Temple's bound with a proved gap for a 12-site piece of the triangular lattice in the Hubbard model

The sites, with one orbital each, lie on a triangular grid:

 1
   2   3   4   5
 6   7       8
   9  10  11
        12

The 18 nearest-neighbour bonds are 1–2–3–4–5, 6–7, 9–10–11–12, 2–6, 2–7, 3–7, 4–8, 5–8, 6–9, 7–9, 7–10, 8–11 and 10–12. The Hamiltonian is H = −t Σ hᵢⱼ + U Σ nᵢ↑nᵢ↓, where hᵢⱼ = Σσ (c†ᵢσ cⱼσ + h.c.) hops along a bond. Here t = 1 and U = 8, so energies are in units of t.

With three electrons and total spin 1/2, this finite lattice model has 572 multiplets, with energies E₀ ≤ E₁ ≤ …. We bound E₀ from both sides, using only products of the Hamiltonian with vectors.

Bounds are rounded outwards: lower ones (including Temple's ρ) down, and upper ones (the mean energies) up. Differences and percentages come from the printed numbers.

Temple's inequality says that a state with mean energy m and variance σ² gives E₀ ≥ m − σ²/(ρ − m), provided that m < ρ ≤ E₁. It follows from ⟨(H − E₀)(H − ρ)⟩ ≥ 0. A Ritz value for E₁ is an upper bound, so it can't serve as ρ. But the repulsion is positive, so no level Eⱼ falls as U grows, and at U = 0 all are known. The one-electron levels are −3.4254, −2.2941, −2.0039, −0.8194, −0.3657, 0.2805, 0.6090, 0.8946, 1.5654, 1.5861, 1.7931 and 2.1797. Listing their occupations from the lowest up, the free doublets begin:

level | occupations | energy
E₀ | 21 | −9.1449
E₁ | 201 | −8.8547
E₂ | 12 | −8.0136
E₃–E₄ | 111 | −7.7234
E₅ | 2001 | −7.6702

The free E₁ gives ρ = −8.855, but at U = 8 the best trial state has m = −8.412421, which is above it. So start from E₂ ≥ −8.014 and raise U in steps, with the start and the steps planned from the numerical low spectrum up to the final U. Eⱼ ≥ x means that at most j levels lie below x, so finding i of them in a window under x leaves at most j − i below the window, there and at all larger U. Residuals verify each value to 10⁻⁴ (<0.01 s in all, without the planning).

U | known | eigenvalues found below that | conclusion
8 | E₂ ≥ −8.014 | −8.0636 | E₁ ≥ −8.064

So ρ = −8.064 is valid at U = 8. The trial states are Lanczos vectors grown from the free ground doublet, which has Σ⟨nᵢ↑nᵢ↓⟩ = 0.0003 + 0.0272 + 0.0084 + 0.0040 + 0.0010 + 0.0248 + 0.0788 + 0.0041 + 0.0187 + 0.0184 + 0.0064 + 0.0020 = 0.1941, and so m ≈ −9.1449 + 8×0.1941. The tridiagonal matrix begins with −7.59, 5.39, −2.34, 1.53, 0.35 on its diagonal and 3.16, 2.45, 3.38, 5.21 beside it. Lehmann's bound is Temple's for the vector of the same Krylov space that makes it highest. Widths are shares of the 0.820 that m gains in all.

Lanczos steps | m ≥ E₀ | σ² | ρ − m | Temple | width | Lehmann | width
0 | −7.592 | 10.0 | −0.472 | no bound | – | no bound | –
1 | −8.322 | 0.303 | 0.258 | −9.50 | 144% | −9.47 | 140%
2 | −8.376 | 0.1074 | 0.312 | −8.73 | 43% | −8.63 | 31%
3 | −8.389 | 0.0461 | 0.325 | −8.54 | 18% | −8.478 | 11%
4 | −8.3983 | 0.0247 | 0.3343 | −8.473 | 9.1% | −8.437 | 4.7%
6 | −8.4054 | 0.0125 | 0.3414 | −8.443 | 4.6% | −8.418 | 1.5%
8 | −8.4097 | 0.00525 | 0.3457 | −8.425 | 1.9% | −8.4140 | 0.52%
10 | −8.4111 | 0.00259 | 0.3471 | −8.4186 | 0.91% | −8.4127 | 0.20%
12 | −8.41199 | 0.00178 | 0.34799 | −8.4172 | 0.64% | −8.41246 | 0.057%
15 | −8.412394 | 0.000125 | 0.348394 | −8.41276 | 0.045% | −8.412424 | 0.0037%
20 | −8.412421 | 0.00000086 | 0.348421 | −8.412424 | 0.00037% | −8.412422 | 0.00012%

Taking E₀ ≈ −8.412421, after three steps the upper bound is off by 0.023 and Temple's by 0.13. The inequality allows the admixed states to sit at ρ, 0.348 above E₀, while their typical excitation energy σ²/(m − E₀) is 0.0461/0.023 ≈ 2.0. Temple's last bound is −8.412424, and Lehmann's best gives −8.412422 ≤ E₀ ≤ −8.412421. This doublet is nondegenerate, with the next at least 0.348421 higher.